Four bosons in a tilted box, in one dimension

Four bosons (ħ = m = 1) move in the continuum between hard walls at x = ±3, in the potential v(x) = 0.5x. They have the softened dipolar repulsion w(r) = 2/(r² + 0.5625)^(3/2). E is the lowest level, and E′ the second level.

Bounds, including those on w, one-particle levels and Onsager's cost, are rounded outwards (lower ones down, upper ones up). Gaps and the percentage recovered come from the printed numbers.

The lowest one-particle levels are:
orbital | free wavenumber | energy to first order in v | certified at least
1 | (1/6)π | 0.137 + 0 | −0.331
2 | (1/3)π | 0.548 + 0 | 0.547
3 | (1/2)π | 1.234 + 0 | 1.331
4 | (2/3)π | 2.193 + 0 | 2.268
Dropping w gives E ≥ −4 × 0.331 = −1.324, and w ≥ w(6) ≥ 0.009 for each of six pairs raises that to −1.270.

Onsager: w is positive definite, so the four particles with countercharges 0.7, 1, 0.9 and 0.7 at −2.25, −1.25, 0.25 and 1.75 have energy ≥ 0, self-terms included. In place of their repulsion, v gains 0.7w(|x + 2.25|) + w(|x + 1.25|) + 0.9w(|x − 0.25|) + 0.7w(|x − 1.75|), at a cost of ½(4 + 0.7² + 1² + 0.9² + 0.7²)w(0) + 0.7w(1) + 1.53w(1.5) + 0.63w(2.5) + 0.7w(3) + 0.49w(4) ≤ 17.594. The new levels give E ≥ 4 × 4.179 − 17.594 = −0.878, recovering 7% of w's effect (about 6.66).

A preliminary trial state gives E ≤ 5.39. Bazley's inequality w ≥ P[P(w + c)⁻¹P]⁻¹P − c holds for any projection P and shift c > 0. If P keeps the orbital products with energy under the cutoff 5.39 + 6c, all others stay at or above 5.39, and a finite matrix gives the bound. Projected singly, the pairs in the orbitals (1,1,1,1), even or odd under exchange, would trade means for harmonic means:
pair | number | ⟨w⟩ | 1/⟨1/(w + 0.05)⟩ − 0.05
(1,1) even | 6 | 2.277 | 0.941
First order is about −1.324 + 6 × 2.277 ≈ 12.338. The cutoff 5.69 keeps 38 states and gives 4.846. The best trial state's main configurations in the first eight orbitals have these uncertified weights.
orbitals | energy | in that matrix's lowest state | in the best trial state
(1,1,1,3) | −3 × 0.331 + 1.331 = 0.338 | 0.2284 | 0.2307
(1,1,2,3) | −2 × 0.331 + 0.547 + 1.331 = 1.216 | 0.1921 | 0.1885
(1,1,1,2) | −3 × 0.331 + 0.547 = −0.446 | 0.1400 | 0.1322
(1,1,1,4) | −3 × 0.331 + 2.268 = 1.275 | 0.0543 | 0.0572
(1,2,2,2) | −0.331 + 3 × 0.547 = 1.310 | 0.0680 | 0.0562
(1,1,2,2) | −2 × 0.331 + 2 × 0.547 = 0.432 | 0.0580 | 0.0532
(1,1,4,4) | −2 × 0.331 + 2 × 2.268 = 3.874 | 0.0298 | 0.0369
all others | – | 0.2294 | 0.2451

Rayleigh–Ritz gives upper bounds, and gaps are relative to w's effect, 6.66.
c | cutoff | states | lower | upper | gap | time
0.05 | 5.69 | 38 | 4.84 | 5.52 | 10% | 40 ms
0.7 | 9.59 | 96 | 5.279 | 5.380 | 1.5% | 40 ms
2 | 17.39 | 281 | 5.3302 | 5.3365 | 0.095% | 60 ms
5 | 35.39 | 1063 | 5.33497 | 5.33515 | 0.0027% | 0.63 s
So 5.33497 ≤ E ≤ 5.33515. The trial state has ⟨Σw⟩ ≈ 3.95 and largest natural occupations 2.759, 0.785, 0.313, 0.112.

The same method encloses the other states.
state | bound without w | main orbitals and weight | lower | upper | minus E
second level | −0.446 | (1,1,2,4), 12% | 6.40227 | 6.40260 | [1.06712, 1.06763]
third level | 0.338 | (1,1,1,4), 18% | 7.12278 | 7.12321 | [1.78763, 1.78824]

Other repulsions give:
w | E | E′ − E
0.2/(r² + 0.5625)^(3/2) | [−0.07712, −0.07646] | [0.73871, 0.74000]
0.5/(r² + 0.5625)^(3/2) | [1.3529, 1.3547] | [0.6877, 0.6913]
1/(r² + 0.5625)^(3/2) | [3.0139, 3.0165] | [0.8089, 0.8144]
3/(r² + 0.5625)^(3/2) | [7.10244, 7.10282] | [1.27498, 1.27676]